A waveguide of width 3 with two bulges

x | 0 | 3 | 5 | 8 | 12 | 13 | 14 | 16 | 18 | 22 | 26 | 28
ceiling | 3 | 1 | 0 | 3 | 4 | 5 | 5 | 5 | 4 | 1 | 2 | −2
floor | 0 | −1 | −2 | −2 | −1 | 0 | 1 | −1 | −2 | −4 | −3 | −5

Two hard walls run straight between these heights, and level beyond them. Bound the eigenvalues λₙ of −∇² below the continuum.

Bounds are rounded outwards (lower ones down, upper ones up), and all levels with the potential V are rounded down. Gaps and percentages come from the printed numbers.

The continuum's edge is π²/9 = 1.096623. A cross-section of width w costs at least V = π²/w², so the lowest level of −f″ + Vf is a lower bound. Trial states f(x) times the local transverse ground state instead see W = V + (π²(a² + ab + b²)/3 + (a − b)²/4)/w², where a and b are the floor's and ceiling's slopes. So every level of −f″ + Wf is an upper bound (Born–Huang).

x | w | a, b | Ww²
0 to 3 | 3 to 2 | −1/3, −2/3 | 34π²/27 + 1/36 = 12.46
3 to 5 | 2 | −1/2, −1/2 | 5π²/4 = 12.34
5 to 8 | 2 to 5 | 0, 1 | 4π²/3 + 1/4 = 13.41
8 to 12 | 5 | 1/4, 1/4 | 17π²/16 = 10.49
12 to 13 | 5 | 1, 1 | 2π² = 19.74
13 to 14 | 5 to 4 | 1, 0 | 4π²/3 + 1/4 = 13.41
14 to 16 | 4 to 6 | −1, 0 | 4π²/3 + 1/4 = 13.41
16 to 18 | 6 | −1/2, −1/2 | 5π²/4 = 12.34
18 to 22 | 6 to 5 | −1/2, −3/4 | 67π²/48 + 1/64 = 13.79
22 to 26 | 5 | 1/4, 1/4 | 17π²/16 = 10.49
26 to 28 | 5 to 3 | −1, −2 | 10π²/3 + 1/4 = 33.15

At the energy edge − κ², the solution that decays on the left starts with f′/f = κ. By Sturm, a level lies lower exactly if f has a node or ends with f′/f < −κ. In unit steps, integrate with each step's least V at κ = 0.87, and with its largest W at κ = 0.77. The integration carries unrounded values.

to x | w there | least V | f′/f | largest W | f′/f
1 | 8/3 | 1.097 | 0.870 | 1.752 | 1.074
2 | 7/3 | 1.388 | 1.003 | 2.288 | 1.316
3 | 2 | 1.813 | 1.193 | 3.114 | 1.603
4 | 2 | 2.467 | 1.443 | 3.084 | 1.606
5 | 2 | 2.467 | 1.458 | 3.084 | 1.606
6 | 3 | 1.097 | 0.951 | 3.352 | 1.685
7 | 4 | 0.617 | 0.644 | 1.490 | 1.066
8 | 5 | 0.395 | 0.428 | 0.838 | 0.697
9 | 5 | 0.395 | 0.339 | 0.419 | 0.355
10 | 5 | 0.395 | 0.295 | 0.419 | 0.197
11 | 5 | 0.395 | 0.271 | 0.419 | 0.092
12 | 5 | 0.395 | 0.257 | 0.419 | 0.004
13 | 5 | 0.395 | 0.248 | 0.790 | 0.265
14 | 4 | 0.395 | 0.243 | 0.838 | 0.457
15 | 5 | 0.395 | 0.240 | 0.838 | 0.537
16 | 6 | 0.274 | 0.139 | 0.536 | 0.372
17 | 6 | 0.274 | 0.063 | 0.343 | 0.145
18 | 6 | 0.274 | −0.004 | 0.343 | −0.022
19 | 23/4 | 0.274 | −0.071 | 0.417 | −0.114
20 | 11/2 | 0.299 | −0.122 | 0.456 | −0.184
21 | 21/4 | 0.326 | −0.154 | 0.500 | −0.229
22 | 5 | 0.358 | −0.161 | 0.552 | −0.235
23 | 5 | 0.395 | −0.127 | 0.419 | −0.425
24 | 5 | 0.395 | −0.083 | 0.419 | −0.908
25 | 5 | 0.395 | −0.031 | 0.419 | −15.2
26 | 5 | 0.395 | 0.023 | 0.419 | node
27 | 4 | 0.395 | 0.076 | 2.072 | –
28 | 3 | 0.617 | 0.308 | 3.683 | –

The first ends above −0.87 with no node, so no level is below 0.3397. The second has a node, so λ₁ ≤ 0.5038. These and finer steps give these levels, where with V only the first is a bound:

step | levels with V | with W
1 | 0.3445, 0.4524, 0.5277, 0.6520, 0.8057, 0.9825 | 0.4926, 0.6051, 0.6503, 0.9155
1/4 | 0.3586, 0.4694, 0.5391, 0.6839, 0.8381, 1.0201 | 0.4745, 0.5839, 0.6335, 0.8690, 1.0528
1/32 | 0.3628, 0.4748, 0.5429, 0.6942, 0.8490, 1.0322 | 0.4695, 0.5784, 0.6293, 0.8564, 1.0404

Cutting off a lead 1.5 widths down with a Robin wall of coefficient κ leaves a tail that costs at least its threshold minus κ². So λₙ is at least the smaller of that and the cut region's n-th level, which finite elements bound by Lehmann–Goerisch. The same functions, with tails that decay at the rate κ, give upper bounds. Binding is the edge minus the upper bound.

n | κ | lower | upper | binding/edge | gap/binding
1 | 0.8012 | 0.454479 | 0.454482 | 58.6% | 0.00047%
2 | 0.7418 | 0.546092 | 0.546100 | 50.2% | 0.0015%
3 | 0.7054 | 0.598829 | 0.598831 | 45.4% | 0.00040%
4 | 0.5755 | 0.765267 | 0.765272 | 30.2% | 0.0015%
5 | 0.3907 | 0.943875 | 0.943880 | 13.9% | 0.0033%

Neumann cuts at x = 0 and 28 leave level 6 at or above 1.108, so exactly five levels lie below the edge. Of the binding energies of the first five, in steps of 1/32, V gives 114%, 113%, 111%, 121% and 162%, and W gives 98%, 94%, 94%, 72% and 37%. The stepped V also has one spurious level.